Bottom of the lowest band, from local energies, in a tetragonal lattice with space group P4̄c2

A particle in the infinite continuum has H = −∇² + V, where

V = 0.2 C₁ + 0.5 C₂ + 0.3 C₃
C₁ = cos x + cos y
C₂ = sin x sin y sin z
C₃ = sin 2x sin y cos z − sin x sin 2y cos z

The coordinates are the phases bᵢ·r of the cell's reciprocal basis, so ∇² = ∂x² + ∂y² + 0.75∂z², with energies in units of ħ²b₁²/2m. Reciprocal vectors G = (h, j, l) have integer entries, and |G|² = h² + j² + 0.75l². Bound the least energy E₀, which is measured from V's mean.

Bounds are rounded outwards (lower ones down, upper ones up). Percentages come from the printed numbers.

Term by term V ≥ −(0.2×2 + 0.5×1 + 0.3×2) = −1.5, and subdividing the cell proves V ≥ v = −0.624. To improve on E₀ ≥ −0.624, write H = (∇ + ∇S)†·(∇ + ∇S) + ε, with S real and periodic. Here ε = V + ∇²S − |∇S|² is the local energy of exp(−S). The first term is nonnegative and annihilates exp(−S), so min ε ≤ E₀ ≤ max ε (Barta).

Build S from C₁, C₂ and C₃. Each symmetrized wave C below has −∇²C = tC, so its coefficient in ∇Cᵢ·∇Cⱼ is that in CᵢCⱼ times (tᵢ + tⱼ − t)/2.

wave | t | size at most
C₁ | 1 | 2
C₂ | 2.75 | 1
C₃ | 5.75 | 2
C₄ = cos x cos y | 2 | 1
C₅ = cos 2z | 3 | 1
C₆ = cos 2x + cos 2y | 4 | 2
C₇ = cos x sin 2z − cos y sin 2z | 4 | 2
C₈ = cos x cos y cos 2z | 5 | 1
C₉ = sin 2x sin y sin z + sin x sin 2y sin z | 5.75 | 2
C₁₀ = cos 2x cos 2z + cos 2y cos 2z | 7 | 2
C₁₁ = cos 2x cos 2y | 8 | 1
C₁₂ = cos 2x cos y sin 2z − cos x cos 2y sin 2z | 8 | 2
C₁₃ = cos 3x cos y + cos x cos 3y | 10 | 2
C₁₄ = sin 3x sin y cos z − sin x sin 3y cos z | 10.75 | 2
C₁₅ = cos 2x cos 2y cos 2z | 11 | 1
C₁₆ = cos 3x sin 2z − cos 3y sin 2z | 12 | 2
C₁₇ = cos 3x cos y cos 2z + cos x cos 3y cos 2z | 13 | 2
C₁₈ = cos 4x + cos 4y | 16 | 2
C₁₉ = cos 3x cos 2y sin 2z − cos 2x cos 3y sin 2z | 16 | 2
C₂₀ = cos 3x cos 3y | 18 | 1
C₂₁ = cos 4x cos 2z + cos 4y cos 2z | 19 | 2
C₂₂ = cos 4x cos 2y + cos 2x cos 4y | 20 | 2
C₂₃ = cos 3x cos 3y cos 2z | 21 | 1
C₂₄ = cos 4x cos 2y cos 2z + cos 2x cos 4y cos 2z | 23 | 2

C₁² = 1 + 2 C₄ + (1/2) C₆, so |∇C₁|² = 1 − (1/2) C₆
C₁C₂ = (1/2) C₉, so ∇C₁·∇C₂ = −(1/2) C₉
C₁C₃ = (1/2) C₁₄, so ∇C₁·∇C₃ = −C₁₄
C₂² = 1/8 − (1/8) C₅ − (1/8) C₆ + (1/8) C₁₀ + (1/8) C₁₁ − (1/8) C₁₅, so |∇C₂|² = 11/32 − (5/32) C₅ − (3/32) C₆ − (3/32) C₁₀ − (5/32) C₁₁ + (11/32) C₁₅
C₂C₃ = (1/8) C₇ + (1/8) C₁₂ − (1/8) C₁₆ + (1/8) C₁₉, so ∇C₂·∇C₃ = (9/32) C₇ + (1/32) C₁₂ + (7/32) C₁₆ − (15/32) C₁₉
C₃² = 1/4 − (1/4) C₄ + (1/4) C₅ − (1/8) C₆ − (1/4) C₈ − (1/8) C₁₀ + (1/4) C₁₃ + (1/4) C₁₇ − (1/8) C₁₈ − (1/4) C₂₀ − (1/8) C₂₁ + (1/8) C₂₂ − (1/4) C₂₃ + (1/8) C₂₄, so |∇C₃|² = 23/16 − (19/16) C₄ + (17/16) C₅ − (15/32) C₆ − (13/16) C₈ − (9/32) C₁₀ + (3/16) C₁₃ − (3/16) C₁₇ + (9/32) C₁₈ + (13/16) C₂₀ + (15/32) C₂₁ − (17/32) C₂₂ + (19/16) C₂₃ − (23/32) C₂₄

For S = s₁C₁ + s₂C₂ + s₃C₃, ε has mean −s₁² − 0.34375 s₂² − 1.4375 s₃², and its terms include C₁ times 0.2 − s₁, C₂ times 0.5 − 2.75 s₂ and C₃ times 0.3 − 5.75 s₃.

The coefficients 0.2, 2/11 and 6/115 would make ∇²S cancel V. Tuned for a term-by-term estimate, S = 0.2 C₁ + 0.18 C₂ + 0.052 C₃ gives
ε = −0.0550245 + 0.005 C₂ + 0.001 C₃ + 0.003211 C₄ + 0.0021895 C₅ + 0.024305 C₆ − 0.005265 C₇ + 0.002197 C₈ + 0.036 C₉ + 0.003798 C₁₀ + 0.0050625 C₁₁ − 0.000585 C₁₂ − 0.000507 C₁₃ + 0.0208 C₁₄ − 0.0111375 C₁₅ − 0.004095 C₁₆ + 0.000507 C₁₇ − 0.0007605 C₁₈ + 0.008775 C₁₉ − 0.002197 C₂₀ − 0.0012675 C₂₁ + 0.0014365 C₂₂ − 0.003211 C₂₃ + 0.0019435 C₂₄.
The waves add up to at most 0.25630 in size, so E₀ ≥ −0.3114.

Tuned for the true minimum, S = 0.17 C₁ + 0.17 C₂ + 0.049 C₃ gives
ε = −0.0422858125 + 0.03 C₁ + 0.0325 C₂ + 0.01825 C₃ + 0.0028511875 C₄ + 0.0019645625 C₅ + 0.01828484375 C₆ − 0.004685625 C₇ + 0.0019508125 C₈ + 0.0289 C₉ + 0.00338465625 C₁₀ + 0.004515625 C₁₁ − 0.000520625 C₁₂ − 0.0004501875 C₁₃ + 0.01666 C₁₄ − 0.009934375 C₁₅ − 0.003644375 C₁₆ + 0.0004501875 C₁₇ − 0.00067528125 C₁₈ + 0.007809375 C₁₉ − 0.0019508125 C₂₀ − 0.00112546875 C₂₁ + 0.00127553125 C₂₂ − 0.0028511875 C₂₃ + 0.00172571875 C₂₄.
At (π/2, π/2, 0), ε ≈ −0.0987, and subdivision proves −0.1112 ≤ ε ≤ 0.061 everywhere.

Since min ε is concave in S, it can be maximized numerically, and then proved by subdivision. The listed waves join S in order of their terms' sizes in the last ε above. The shortfall is measured from the upper end of −0.05390 ≤ E₀ ≤ −0.05389, which Ritz's method and a Schur complement give in 454 fully symmetric functions (the ground state is positive, so it has that symmetry).

waves in S | rounded coefficients of C₁, C₂, C₃ | E₀ ≥ | relative shortfall | time
C₁, C₂ and C₃ | 0.17, 0.17, 0.049 | −0.1073 | 99% | 0.4 s
+ C₆, C₉ | 0.19, 0.17, 0.050 | −0.0865 | 61% | 0.8 s
+ C₁₄, C₁₅, C₁₉ | 0.19, 0.18, 0.052 | −0.0696 | 29% | 1.7 s
+ C₇, C₁₀, C₁₁, C₁₆, C₂₄ | 0.19, 0.18, 0.052 | −0.0638 | 18% | 7.1 s
+ C₄, C₅, C₈, C₁₂, C₁₃, C₁₇, C₁₈, C₂₀, C₂₁, C₂₂, C₂₃ | 0.19, 0.18, 0.052 | −0.0592 | 9.9% | 1.0 s

The dual of the first row minimizes the energy over densities subject only to the uncertainty relation ⟨−∇²⟩ ≥ (1/4) ⟨C₁⟩²/⟨1 − (1/2) C₆⟩ and those for other mixtures of C₁, C₂ and C₃. These means are uncertified:

mean of | relaxed density | ground state
C₁ | −0.60 | −0.38
C₂ | −0.095 | −0.044
C₃ | −0.065 | −0.025
−∇² | 0.080 | 0.051

Second-order perturbation theory gives −0.2²×1/1 − 0.5²×(1/8)/2.75 − 0.3²×(1/4)/5.75 ≈ −0.05528, which is provably too low, by about 2.6% of |E₀|.